Critical couplings of the well e^(−r) + 4e^(−6r), from Birman–Schwinger traces

In the continuum in three dimensions, H = −∇² − g v(r) (ħ = 1, mass ½), with v(r) = e^(−r) + 4e^(−6r). Bound states with ℓ = 0 appear at couplings g₁ < g₂ < …. Bound the first two from the sums Tₙ = Σⱼ gⱼ⁻ⁿ, then repeat for v multiplied by e^(−r) and for v multiplied by r.

Bounds are rounded outwards (lower ones down, upper ones up). Percentages come from the printed numbers.

At zero energy the reduced radial function obeys f″ = −g v f. Starting from f(∞) = 1, it is regular when the Jost function D(g) = f(0) vanishes. In f = Σ(−g)ⁿfₙ, with f₀ = 1, each fₙ₊₁ is v fₙ integrated twice from infinity. With D = Σ(−g)ⁿdₙ:

v f₀ = e^(−r) + 4e^(−6r)
f₁ = e^(−r) + e^(−6r)/9
d₁ = 1 + 1/9 = 10/9 ≈ 1.111111
v f₁ = e^(−2r) + 37e^(−7r)/9 + 4e^(−12r)/9
f₂ = e^(−2r)/4 + 37e^(−7r)/441 + e^(−12r)/324
d₂ = 1/4 + 37/441 + 1/324 = 2675/7938 ≈ 0.3369866
v f₂ = e^(−3r)/4 + 478e^(−8r)/441 + 5377e^(−13r)/15876 + e^(−18r)/81
f₃ = e^(−3r)/36 + 239e^(−8r)/14112 + 5377e^(−13r)/2683044 + e^(−18r)/26244
d₃ = 1/36 + 239/14112 + 5377/2683044 + 1/26244 ≈ 0.04675589
d₄ ≈ 0.003695371, d₅ ≈ 0.0001881411, d₆ ≈ 6.676945×10⁻⁶

Decimals are shown rounded, and later steps use unrounded values. D is the determinant Π(1 − g/gⱼ) of a positive kernel, so T₁ = d₁, T₂ = d₁T₁ − 2d₂, and so on by Newton's identities:

T₂ = 100/81 − 2675/3969 = 2225/3969 ≈ 0.56059461
T₃ = 22250/35721 − 13375/35721 + 81290375/579537504 = 32182625/82791072 ≈ 0.38872096
T₄ ≈ 0.43191218 − 0.18891290 + 0.051950989 − 0.014781484 ≈ 0.28016879
T₅ ≈ 0.20335071, T₆ ≈ 0.14780447

Positivity means Tₙ^(−1/n) < g₁ < Tₙ₋₁/Tₙ. By Bonferroni's inequalities, the first zero of D cut off at order n is a lower bound for odd n and an upper one for even n. A validated node count gives 1.37528572 < g₁ < 1.37528573, and brackets give each printed bound's relative error, from the middle of that interval.

n | Tₙ^(−1/n) | Tₙ₋₁/Tₙ | zero at order n
1 | 0.90 (35%) | none | 0.90 (35%)
2 | 1.335 (2.9%) | 1.99 (45%) | none
3 | 1.3702 (0.37%) | 1.443 (4.9%) | 1.348 (2.0%)
4 | 1.37450 (0.057%) | 1.388 (0.92%) | 1.3775 (0.16%)
5 | 1.37515 (0.0099%) | 1.3778 (0.18%) | 1.37518 (0.0077%)
6 | 1.375261 (0.0018%) | 1.37581 (0.038%) | 1.3752896 (0.00028%)

Four traces also define a 2×2 Ritz problem, (T₁ − gT₂)(T₃ − gT₄) = (T₂ − gT₃)², or g² − 15.67598g + 19.74876 = 0. Its roots G₁ ≈ 1.381573 and G₂ ≈ 14.294 give g₁ ≤ 1.3816, 2.0 times closer than T₃/T₄, and g₂ ≤ 14.30. Taking G₂⁻⁴ ≈ 0.0000240 out of T₄ raises that trace's bound from 1.374501 to g₁ ≥ 1.374530, which removes 3.7% of its error. Taking G₁⁻² ≈ 0.52390 out of T₂ gives g₂ ≥ 5.22, which is 18% below the node count's g₂ ≈ 6.3484.

For v multiplied by e^(−r):
v f₀ = e^(−2r) + 4e^(−7r)
f₁ = e^(−2r)/4 + 4e^(−7r)/49
d₁ = 1/4 + 4/49 = 65/196 ≈ 0.3316327
v f₁ = e^(−4r)/4 + 53e^(−9r)/49 + 16e^(−14r)/49
f₂ = e^(−4r)/64 + 53e^(−9r)/3969 + 4e^(−14r)/2401
d₂ = 1/64 + 53/3969 + 4/2401 = 381425/12446784 ≈ 0.03064446
v f₂ = e^(−6r)/64 + 4817e^(−11r)/63504 + 10712e^(−16r)/194481 + 16e^(−21r)/2401
f₃ = e^(−6r)/2304 + 4817e^(−11r)/7683984 + 1339e^(−16r)/6223392 + 16e^(−21r)/1058841
d₃ = 1/2304 + 4817/7683984 + 1339/6223392 + 16/1058841 ≈ 0.001291183
d₄ ≈ 0.00003089990
T₂ = 4225/38416 − 381425/6223392 = 303025/6223392 ≈ 0.04869129
T₃ = 19696625/1219784832 − 24792625/2439569664 + 381141625/98395976448 ≈ 0.009858467
T₄ ≈ 0.003269390 − 0.001492118 + 0.000428198 − 0.000123600 ≈ 0.002081870
Then g² − 50.33886g + 214.9859 = 0, so 4.6816 ≤ g₁ ≤ 4.712 and, from T₂, 16.5 ≤ g₂ ≤ 45.7.

For v multiplied by r:
v f₀ = r e^(−r) + 4r e^(−6r)
f₁ = (2 + r)e^(−r) + (1/27 + r/9)e^(−6r)
d₁ = 2 + 1/27 = 55/27 ≈ 2.037037
v f₁ = (2r + r²)e^(−2r) + (217r/27 + 37r²/9)e^(−7r) + (4r/27 + 4r²/9)e^(−12r)
f₂ = (7/8 + r + r²/4)e^(−2r) + (3704/64827 + 1963r/9261 + 37r²/441)e^(−7r) + (7/23328 + r/486 + r²/324)e^(−12r)
d₂ = 7/8 + 3704/64827 + 7/23328 = 52226275/56010528 ≈ 0.9324368
d₃ ≈ 0.1848489, d₄ ≈ 0.02039162
T₂ = 3025/729 − 52226275/28005264 = 7109125/3111696 ≈ 2.284646
T₃ ≈ 4.653909 − 1.899408 + 0.5545466 ≈ 3.309048
T₄ ≈ 6.7406526 − 2.1302883 + 0.3765440 − 0.0815665 ≈ 4.905342
Then g² − 9.457989g + 5.914428 = 0, so 0.67194 ≤ g₁ ≤ 0.6733 and, from T₂, 3.56 ≤ g₂ ≤ 8.79.

In these two cases node counts give g₁ ≈ 4.6851 and 0.67206, and g₂ ≈ 20.046 and 4.1907, so g₂/g₁ goes from 4.62 to 4.28 and 6.24. Bargmann's 1/T₁ now falls short of g₁ by 36% and 27%, and T₂^(−1/2) by 3.3% and 1.6%.